Power iteration with two-sided bounds for a lattice exciton on a star with three arms

The bonds ⟨ij⟩ are 1–2, 1–3, 1–4. An electron hops with amplitude −t and a hole with −t′. They have energy U on the same site and V on bonded sites. Enclose the lowest eigenvalue E₀ for
  (a) t = 1; t′ = 2; U = −6; V = 0
  (b) t = 2; t′ = 3; U = −4; V = 0
  (c) t = 1; t′ = 3; U = −6; V = 0
  (d) t = 3; t′ = 4; U = −12; V = −1

Bounds are rounded outwards (lower ones down, upper ones up). Percentages come from the rounded numbers as printed.

(a) Let ψ depend on the particles' sites, in the order named. No off-diagonal element is positive, so by Perron–Frobenius some ground state is nonnegative and has every symmetry. Up to the site permutations (2 3 4) and (2 3), the amplitudes (with their weights) are ψ₁ on [1,1] (1), ψ₂ on [1,2] (3), ψ₃ on [2,1] (3), ψ₄ on [2,2] (3), ψ₅ on [2,3] (6). The weight w counts the configurations that share an amplitude. H is symmetric for the squared norm Σ wψ², and ⟨H⟩ = Σ wψ(Hψ)/Σ wψ². On the amplitudes, H acts as
  (Hψ)₁ = −6ψ₁ − 6ψ₂ − 3ψ₃
  (Hψ)₂ = −2ψ₁ − ψ₄ − 2ψ₅
  (Hψ)₃ = −ψ₁ − 2ψ₄ − 4ψ₅
  (Hψ)₄ = −ψ₂ − 2ψ₃ − 6ψ₄
  (Hψ)₅ = −ψ₂ − 2ψ₃

For any positive ψ, E₀ lies between the least and the greatest ratio Hψ/ψ (Collatz–Wielandt), taken entry by entry. A well-chosen constant minus H amplifies the ground state. Apply −H repeatedly, removing common factors. Each row gives valid bounds, rounded outwards, with the first entry that sets each, and the best are kept:
ψ | Hψ | least ratio | greatest ratio
(1, 1, 1, 1, 1) | (−15, −5, −7, −9, −3) | −15.0000 (ψ₁) | −3.0000 (ψ₅)
(15, 5, 7, 9, 3) | (−141, −45, −45, −73, −19) | −9.4000 (ψ₁) | −6.3333 (ψ₅)
(141, 45, 45, 73, 19) | (−1251, −393, −363, −573, −135) | −8.8724 (ψ₁) | −7.1052 (ψ₅)
(417, 131, 121, 191, 45) | (−3651, −1115, −979, −1519, −373) | −8.7554 (ψ₁) | −7.9528 (ψ₄)
The last ψ has ⟨H⟩ = −3287136/390888 ≤ −8.4094.

Hence −8.7554 ≤ E₀ ≤ −8.4094, a gap of 14% of the trial energy's depth below the best unsymmetrized configuration (at −6). Numerically (uncertified) E₀ ≈ −8.4648, so the lower bound has 84% of the slack.

(b) Now
  (Hψ)₁ = −4ψ₁ − 9ψ₂ − 6ψ₃
  (Hψ)₂ = −3ψ₁ − 2ψ₄ − 4ψ₅
  (Hψ)₃ = −2ψ₁ − 3ψ₄ − 6ψ₅
  (Hψ)₄ = −2ψ₂ − 3ψ₃ − 4ψ₄
  (Hψ)₅ = −2ψ₂ − 3ψ₃

Apply 1 − H repeatedly:
ψ | Hψ | least ratio | greatest ratio
(1, 1, 1, 1, 1) | (−19, −9, −11, −9, −5) | −19.0000 (ψ₁) | −5.0000 (ψ₅)
(10, 5, 6, 5, 3) | (−121, −52, −53, −48, −28) | −12.1000 (ψ₁) | −8.8333 (ψ₃)
(131, 57, 59, 53, 31) | (−1391, −623, −607, −503, −291) | −10.9299 (ψ₂) | −9.3870 (ψ₅)
(761, 340, 333, 278, 161) | (−8102, −3483, −3322, −2791, −1679) | −10.6466 (ψ₁) | −9.9759 (ψ₃)
The last ψ has ⟨H⟩ = −16986568/1645966 ≤ −10.3201.

Hence −10.6466 ≤ E₀ ≤ −10.3201, a gap of 5.2% of the trial energy's depth below the best unsymmetrized configuration (at −4). Numerically E₀ ≈ −10.3294, so the lower bound has 97% of the slack.

(c) Now
  (Hψ)₁ = −6ψ₁ − 9ψ₂ − 3ψ₃
  (Hψ)₂ = −3ψ₁ − ψ₄ − 2ψ₅
  (Hψ)₃ = −ψ₁ − 3ψ₄ − 6ψ₅
  (Hψ)₄ = −ψ₂ − 3ψ₃ − 6ψ₄
  (Hψ)₅ = −ψ₂ − 3ψ₃

Apply −H repeatedly:
ψ | Hψ | least ratio | greatest ratio
(1, 1, 1, 1, 1) | (−18, −6, −10, −10, −4) | −18.0000 (ψ₁) | −4.0000 (ψ₅)
(9, 3, 5, 5, 2) | (−96, −36, −36, −48, −18) | −12.0000 (ψ₂) | −7.2000 (ψ₃)
(16, 6, 6, 8, 3) | (−168, −62, −58, −72, −24) | −10.5000 (ψ₁) | −8.0000 (ψ₅)
(84, 31, 29, 36, 12) | (−870, −312, −264, −334, −118) | −10.3572 (ψ₁) | −9.1034 (ψ₃)
(435, 156, 132, 167, 59) | (−4410, −1590, −1290, −1554, −552) | −10.1924 (ψ₂) | −9.3053 (ψ₄)
The last ψ has ⟨H⟩ = −4147272/419058 ≤ −9.8966.

Hence −10.1924 ≤ E₀ ≤ −9.8966, a gap of 7.6% of the trial energy's depth below the best unsymmetrized configuration (at −6). Numerically E₀ ≈ −9.9375, so the lower bound has 86% of the slack.

(d) Now
  (Hψ)₁ = −12ψ₁ − 12ψ₂ − 9ψ₃
  (Hψ)₂ = −4ψ₁ − ψ₂ − 3ψ₄ − 6ψ₅
  (Hψ)₃ = −3ψ₁ − ψ₃ − 4ψ₄ − 8ψ₅
  (Hψ)₄ = −3ψ₂ − 4ψ₃ − 12ψ₄
  (Hψ)₅ = −3ψ₂ − 4ψ₃

Apply −H repeatedly:
ψ | Hψ | least ratio | greatest ratio
(1, 1, 1, 1, 1) | (−33, −14, −16, −19, −7) | −33.0000 (ψ₁) | −7.0000 (ψ₅)
(33, 14, 16, 19, 7) | (−708, −245, −247, −334, −106) | −21.4546 (ψ₁) | −15.1428 (ψ₅)
(708, 245, 247, 334, 106) | (−13659, −4715, −4555, −5731, −1723) | −19.2924 (ψ₁) | −16.2547 (ψ₅)
The last ψ has ⟨H⟩ = −23349642/1266450 ≤ −18.4370.

Hence −19.2924 ≤ E₀ ≤ −18.4370, a gap of 13% of the trial energy's depth below the best unsymmetrized configuration (at −12). Numerically E₀ ≈ −18.5736, so the lower bound has 84% of the slack.